Sums of squares for the gap of a qutrit chain with a matrix-product ground state

On an infinite chain with the states |0⟩, |1⟩, |2⟩, Ω has amplitudes ⋯A(s₁)A(s₂)⋯, where
A(0) = [[1,1], [1,2]]
A(1) = [[0,0], [1,0]]
A(2) = [[0,0], [1,1]]
In H = Σhᵢ, each h projects 2 adjacent sites on the kernel of their density matrix in Ω. Bound the bulk gap Δ.

All bounds are rounded outwards (lower ones down, upper ones up). The percentage width comes from the printed bounds, as does the percentage after “at least”, which is rounded down.

The entries of A(s₁)A(s₂) give the 2-site states that occur in Ω:
(1,1): 2|00⟩ + |01⟩ + |02⟩
(1,2): 3|00⟩ + |02⟩
(2,1): 3|00⟩ + 2|01⟩ + 2|02⟩ + |10⟩ + 2|20⟩ + |21⟩ + |22⟩
(2,2): 5|00⟩ + 2|02⟩ + |10⟩ + 3|20⟩ + |22⟩
They span 4 of 9 dimensions. Products of length 2 span all 2×2 matrices and 3 sites have exactly 4 zero-energy states. So on any longer stretch those differ only by their end indices, and Ω is the infinite chain's only one. The range of h, split into the parts P that it does not mix, is the orthogonal complement, spanned by these orthogonal vectors (squared norms in brackets):
P₁: φ₁ = |11⟩ (1)
P₂: φ₂ = |12⟩ (1)
P₃: φ₃ = |10⟩ − |22⟩ (2); φ₄ = |00⟩ + |01⟩ − 3|02⟩ − |10⟩ + |20⟩ + |21⟩ − |22⟩ (15); φ₅ = 2|00⟩ + 2|01⟩ − 6|02⟩ + 7|10⟩ − 4|20⟩ − 4|21⟩ + 7|22⟩ (174)

The transfer map E(X) = ΣA(s)XA(s)ᵀ is [[1,1,1,1], [1,2,1,2], [1,1,2,2], [3,3,3,5]] on X₁₁,X₁₂,X₂₁,X₂₂. From (x − 1)(x³ − 9x² + 6x − 2) = 0 its top eigenvalue is λ = 8.307, with left eigenvector L = [[1,1.137], [1.137,1.678]] and right R = [[1,1.678], [1.678,3.951]]. The next in modulus is 1, so the correlation length is 0.472.

Upper bound. Superpose, with phases zˣ = e^(ikx), the states in which site x has B in place of A, where B(0) = 2e₂₁ + 4e₂₂, B(1) = −2e₂₁, B(2) = −e₁₁ in matrix units eᵢⱼ. A term of H feels only the copies with B under it, and each φ with N ≠ 0 contributes (from unrounded λ, L and R, here and below):
φ | N = ⟨φ|BA + zAB⟩ | tr(N†LNR)/‖φ‖²
φ₂ | −ze₂₁ | 1.678
φ₃ | (−2+z)e₂₁ − 2e₂₂ | 28.71 − 8.984 cos k
φ₄ | (−1+3z)e₁₁ + (−1+4z)e₁₂ + 4ze₂₁ + 12ze₂₂ | 135.3 − 15.94 cos k
φ₅ | (4+6z)e₁₁ + (4+8z)e₁₂ + (−18−z)e₂₁ − 18e₂₂ | 21.24 − 10.77 cos k
The sum 186.9 − 35.69 cos k, over λ²tr(LR) = 789.6, is the energy per site: 0.1915 at k = 0. Less their component 1.10 along Ω, copies 0,1,2,3 sites apart overlap by 0.540, 0.0622, −0.000834, −0.000810, and the Fourier sum of all overlaps is the squared norm per site, 0.6607. So Δ ≤ 0.290. The single mode Σₓe^(ikx)(Oₓ − ⟨O⟩)Ω with O = |0⟩⟨2| and k = 0 gives 0.367. Optimizing B on 1, 2, 3, 4, 5 sites (8, 24, 72, 216, 648 parameters, 2 s) gives Δ ≤ 0.2846, 0.279636, 0.279582, 0.279582, 0.279582 at k = 0.

Lower bounds. Let εₘ be the least nonzero level of m consecutive terms with open ends. Terms more than 1 apart commute, so their products are ≥ 0, and ‖h‖ ≤ 1. Squaring the block and adding its translates, as Knabe did, then gives Δ ≥ (mεₘ − 1)/(m − 1). Gosset and Mozgunov's weights j(m + 1 − j) on the terms give (25/21)(ε₄ − 1/5) at m = 4. More flexibly, a semidefinite program makes Σᵢⱼhᵢhⱼ/(m − |i − j|) − γΣhᵢ/m + Y⊗1 − 1⊗Y ≥ 0 on the block, where Y acts on the excited states of m − 1 terms, within each class of strings that they connect. Over all translates Y cancels and only distant products are missing, so H² ≥ γH and Δ ≥ γ.
m | largest matrix | εₘ ≥ | Knabe | Gosset–Mozgunov | unknowns in Y | γ | seconds
2 | 25 | 0.3636 | none | none | 8 | 0.233 | 0.03
3 | 79 | 0.3226 | none | 0.0313 | 233 | 0.27913 | 0.2
4 | 241 | 0.3057 | 0.0742 | 0.125 | 2852 | 0.279572 | 11

What mattered at m = 3. Each version of that inequality is limited by a worst block state (uncertified), whose products at distance 0, 1, … add up to about the best γ, in units of its energy. With Y = 0 it has 25, 51, 24% of its energy on successive terms, whereas Y forces equal shares.
version | % of its energy in the leading parts of h | products by distance | γ
Y = 0 | P₃: 95, P₂: 3, P₁: 2 | 1.000, −1.019, 0.012 | none
no products beyond distance 1 | P₃: 94, P₂: 5, P₁: 1 | 1.000, −0.756 | 0.243
full | P₃: 96, P₂: 3, P₁: 1 | 1.000, −0.738, 0.018 | 0.27913
The best trial state puts 1, 3, 96% of its energy in P₁, P₂, P₃.

So 0.279572 ≤ Δ ≤ 0.279582, a width of 0.0036% of the upper bound. The level ε₄ exceeds Δ by at least 9.3%. A ring of 9 sites has gap 0.279581 (uncertified).